The order of the levels of a Woods–Saxon model of the protons in ³⁴Si

In the continuum in three dimensions, H = −21∇² + V(r), in MeV and fm, with V(r) = −57/(1 + e^(1.5(r − 4.1))). The spin–orbit term −0.7(ℓ·s)V′/r is added, and so is the field of a uniformly charged ball of radius 4.1, which is 19/r outside it. The parameters are round model values. A level's label starts with its number of radial nodes plus one. In what order do the bound levels come, as 14 spin-½ particles fill them, and how short a proof does each step have?

Bounds are rounded outwards (lower ones down, upper ones up), and each staircase's heights away from the curve that it bounds, sometimes with an extra margin. Gaps between levels come from the printed numbers.

At a fixed energy ε, the reduced radial function obeys w″ = Qw, with Q = ℓ(ℓ + 1)/r² + (U − ε)/21 and U the whole potential. By Sturm's theorem its zeros count the sector's levels below ε, and raising Q can only remove zeros. So a staircase above Q can prove that one level is below ε, and a staircase below Q that the next is above. The table lists consecutive levels from a validated integration, with the running number of states. It then gives the gap to the next level, between the middles of their intervals and relative to the lower one's binding energy, a separating ε, and the fewest steps found for the two staircases, with at most 60 each and round radii.

level | E between | states | gap | ε | steps
1s1/2 | −36.71 and −36.70 | 2 | 27% | −34 | 5 + 2
1p3/2 | −26.68 and −26.67 | 6 | 12% | −25 | 21 + 17
1p1/2 | −23.35 and −23.34 | 8 | 31% | −20 | 12 + 6
1d5/2 | −16.03 and −16.02 | 14 | 28% | −14 | 19 + 9
2s1/2 | −11.61 and −11.60 | 16 | 19% | −10.5 | 21 + 29
1d3/2 | −9.442 and −9.441 | 20 | 46% | −7 | 15 + 15
1f7/2 | −5.052 and −5.051 | 28 | 72% | −3 | 17 + 31
2p3/2 | −1.403 and −1.402 | 32 | – | – | –
In this model the 14 particles close the 1d5/2 shell, at least 4.41 below 2s1/2.

Two of these pairs of staircases are written out below. On a step of height ±k², let a be k times its length. Then y = w′/w becomes k(y + k tanh a)/(k + y tanh a) for +k², and k(y − k tan a)/(k + y tan a) for −k². w starts at zero, and the last step adds a zero if it's entered with y < −k. A wall is an infinitely high step, which starts w at zero or ends the count. Each row gives the radius where a step ends, its height (proved in interval arithmetic), a, the new y and the zeros so far. The proof itself uses unrounded a and y.

For 1p1/2 < −20, ℓ = 1 and ℓ·s = −1, and a staircase above Q must give at least one zero:
r | height | a | y | zeros
0.48 | wall | – | ∞ | 0
0.88 | 7.286 | 1.080 | 3.403 | 0
1.25 | 1.194 | 0.4043 | 1.742 | 0
1.6 | −0.093 | 0.1067 | 1.060 | 0
1.95 | −0.564 | 0.2628 | 0.6219 | 0
2.8 | −0.772 | 0.7468 | −0.1157 | 0
3.1 | −0.653 | 0.2424 | −0.3271 | 0
3.4 | −0.469 | 0.2055 | −0.5217 | 0
3.7 | −0.236 | 0.1457 | −0.7040 | 0
4.1 | 0.109 | 0.1321 | −0.9175 | 0
4.8 | 0.639 | 0.5596 | −1.226 | 0
∞ | 1.095 | – | k ≈ 1.046 | 1

For 1d5/2 > −20, ℓ = 2 and ℓ·s = 1, and a staircase below Q must give no zeros:
r | height | a | y | zeros
1.5 | 1.237 | 1.668 | 1.194 | 0
2.1 | −0.032 | 0.1073 | 0.6834 | 0
3.8 | −0.515 | 1.220 | −0.3547 | 0
4.3 | −0.232 | 0.2408 | −0.5774 | 0
4.9 | 0.17 | 0.2474 | −0.7229 | 0
∞ | 0.655 | – | k ≈ 0.8093 | 0

For 1d5/2 < −14, ℓ = 2 and ℓ·s = 1, and a staircase above Q must give at least one zero:
r | height | a | y | zeros
0.7 | wall | – | ∞ | 0
1.1 | 10.518 | 1.297 | 3.767 | 0
1.4 | 3.236 | 0.5397 | 2.290 | 0
1.65 | 1.344 | 0.2898 | 1.681 | 0
1.9 | 0.495 | 0.1759 | 1.274 | 0
2.1 | −0.033 | 0.03633 | 1.010 | 0
2.3 | −0.317 | 0.1126 | 0.7865 | 0
2.5 | −0.519 | 0.1441 | 0.5887 | 0
2.75 | −0.658 | 0.2028 | 0.3672 | 0
3.3 | −0.762 | 0.4801 | −0.07172 | 0
3.5 | −0.689 | 0.1660 | −0.2139 | 0
3.7 | −0.582 | 0.1526 | −0.3461 | 0
3.9 | −0.445 | 0.1334 | −0.4683 | 0
4.1 | −0.286 | 0.1070 | −0.5802 | 0
4.3 | −0.115 | 0.06782 | −0.6826 | 0
4.6 | 0.142 | 0.1130 | −0.8042 | 0
5 | 0.436 | 0.2641 | −0.9243 | 0
5.7 | 0.747 | 0.6050 | −1.084 | 0
∞ | 0.879 | – | k ≈ 0.9375 | 1

For 2s1/2 > −14, ℓ = 0 and ℓ·s = 0, and a staircase below Q must give at most one zero:
r | height | a | y | zeros
3 | −1.72 | 3.934 | 1.292 | 1
3.4 | −1.34 | 0.4630 | 0.4586 | 1
3.7 | −1.09 | 0.3132 | 0.1055 | 1
4 | −0.85 | 0.2766 | −0.1513 | 1
4.3 | −0.57 | 0.2265 | −0.3411 | 1
4.6 | −0.28 | 0.1587 | −0.4748 | 1
5 | −0.01 | 0.04000 | −0.5911 | 1
5.7 | 0.28 | 0.3704 | −0.6680 | 1
∞ | 0.59 | – | k ≈ 0.7681 | 1